Casimir inequalities for the spin-(½, ½, 5/2) Heisenberg triangular tube

Each cell n ∈ ℤ has spins aₙ, bₙ and cₙ of lengths ½, ½ and 5/2 (ħ = 1), and

H = Σₙ [2 (aₙ·aₙ₊₁ + bₙ·bₙ₊₁ + cₙ·cₙ₊₁) + aₙ·bₙ + bₙ·cₙ + aₙ·cₙ].

Bound the ground-state energy per cell, e, in exact rationals by adding angular momenta.

Bounds and percentage ranges are rounded outwards (lower ends down, upper ends up), but a fraction's decimal after ≈ is rounded to the nearest. The gap and percentages come from the printed bounds.

Averaged over n, let x = ⟨aₙ·aₙ₊₁ + bₙ·bₙ₊₁⟩/2, y = ⟨cₙ·cₙ₊₁⟩, z = ⟨aₙ·bₙ⟩ and u = ⟨aₙ·cₙ + bₙ·cₙ⟩/2, so that e = 4x + 2y + z + 2u. A block here is two groups of spins, with one coupling inside each and one between them. The pairs in a group of total length A add up to [A(A + 1) − Σs(s + 1)]/2, and groups of lengths A ≥ B have a scalar product in [−B(A + 1), AB]. A block's lowest level, averaged over its images under the lattice's symmetries, is a linear inequality on the means, and a linear program combines these.

Single bonds give x ≥ −3/4, y ≥ −35/4, z ≥ −3/4 and u ≥ −7/4, so e ≥ −3 − 35/2 − 3/4 − 7/2 = −99/4 = −24.75.

Blocks of three spins:
- a₂·(a₁ + a₃) ≥ −½×(1 + 1), so x ≥ −1/2 (the last optimum had −3/4).
- a₁·(c₁ + a₂) ≥ −½×(3 + 1), so x + u ≥ −2 (was −5/2).
- c₂·(c₁ + c₃) ≥ −5/2×(5 + 1), so y ≥ −15/2 (was −35/4).
- With a₁ + b₁ of length 0 or 1, 2 c₁·(a₁ + b₁) + 7 a₁·b₁ is at least 0 − 21/4 = −21/4 or −7 + 7/4 = −21/4, so 7z + 4u ≥ −21/4 (was −49/4).
Then e = (18/7)x + (10/7)(x + u) + 2y + (1/7)(7z + 4u) ≥ −9/7 − 20/7 − 15 − 3/4 = −557/28 ≈ −19.8929. An optimal point is x = −1/2, y = −15/2, z = 3/28, u = −3/2.

Blocks of four spins:
- a₂·(a₁ + c₂ + a₃) ≥ −½×(7/2 + 1), so 2x + u ≥ −9/4 (was −5/2).
Then e = (8/7)x + (10/7)(2x + u) + 2y + (1/7)(7z + 4u) ≥ −4/7 − 45/14 − 15 − 3/4 = −547/28 ≈ −19.5357. An optimal point is x = −1/2, y = −15/2, z = −1/28, u = −5/4. Such blocks of five or six gain nothing in x, y, z and u alone.

Bring in the uncoupled p = ⟨aₙ·cₙ₊₁ + bₙ·cₙ₊₁ + cₙ·aₙ₊₁ + cₙ·bₙ₊₁⟩/4 and q = ⟨cₙ·cₙ₊₂⟩, which must cancel in the end:
- With c₁ + a₂ + b₂ + c₃ of length 0, 1, 2, 3, 4, 5 or 6, 12 c₂·(c₁ + a₂ + b₂ + c₃) + 5 (c₁·a₂ + c₁·b₂ + c₁·c₃ + a₂·b₂ + a₂·c₃ + b₂·c₃) is at least −95/2, −169/2, −233/2, −275/2, −295/2, −305/2 or −305/2, so 24y + 5z + 24u + 20p + 5q ≥ −305/2.
- With a₂ + b₂ of length 0 or 1, −2 c₁·(a₂ + b₂) + 5 a₂·b₂ is at least 0 − 15/4 = −15/4 or −5 + 5/4 = −15/4, so 5z − 4p ≥ −15/4.
- c₁·c₃ ≤ 5/2×5/2, so q ≤ 25/4.
Then e = (8/5)x + (6/5)(2x + u) + (6/5)y + (1/30)(24y + 5z + 24u + 20p + 5q) + (1/6)(5z − 4p) − (1/6)q ≥ −4/5 − 27/10 − 9 − 61/12 − 5/8 − 25/24 = −77/4 = −19.25. An optimal point is x = −1/2, y = −15/2, z = 1/4, u = −5/4, p = 5/4, q = 25/4.

All two-group blocks of up to six among seven consecutive spins (ordered a₁, b₁, c₁, a₂, …), with 10 unknowns, stay at −77/4. The uncoupled p and q were picked with hindsight, by trying subsets of the means in this program's certificate.

From above, take products of blocks in which two groups at full length are coupled to their least total spin. The projection theorem gives the moments, and a bond between blocks has their product. Periods of 1, 2 and 3 cells were searched.
- Single spins, repeated every two cells: point a₁, b₁, c₂ up and c₁, a₂, b₂ down. Then x = −1/4, y = −25/4, z = 1/4 and u = −5/4, so e ≤ −63/4 = −15.75.
- Pairs: nothing lower was found.
- Up to four spins: nothing lower was found.

Numerically, weighted clusters of 9 spins certify e ≥ −18.691 (0.4 s for the best cluster tried), and a matrix-product state of bond dimension 32 certifies e ≤ −17.963 (2 s). The gap between the rational bounds −77/4 and −63/4 is 3.50, about 19% of |e| ≈ 17.963. By the numerical bounds, the rational lower bound's own error is 15 to 37% of that gap.

The matrix-product state has x = −0.3736, y = −7.0590, z = 0.1967, u = −1.2736, p = 1.1066 and q = 5.6238 (uncertified). Its excess over −77/4, which includes its own error, is the sum of each inequality's slack times its multiplier:

inequality | slack | multiplier | product
x ≥ −1/2 | 0.1264 | 8/5 | 0.2022
2x + u ≥ −9/4 | 0.2292 | 6/5 | 0.2750
y ≥ −15/2 | 0.4410 | 6/5 | 0.5292
24y + 5z + 24u + 20p + 5q ≥ −305/2 | 3.7521 | 1/30 | 0.1251
5z − 4p ≥ −15/4 | 0.3071 | 1/6 | 0.0512
q ≤ 25/4 | 0.6262 | 1/6 | 0.1044

These products, from the rounded means, add up to 1.2871.

With coupling J on the z and u bonds, e = 4x + 2y + Jz + 2Ju. Keep to coupled pairs. Other blocks then matter too:
- c₂·(c₁ + a₂ + b₂ + c₃) ≥ −5/2×(6 + 1), so y + u ≥ −35/4.
- c₂·(c₁ + a₂ + c₃) ≥ −5/2×(11/2 + 1), so 2y + u ≥ −65/4.

J | optimal x, y, z, u | e ≥
0 to 14/5 | −1/2, −15/2, −1/28, −5/4 | −17 − (71/28)J
14/5 to 8 | −1/4, −7, 1/4, −7/4 | −15 − (13/4)J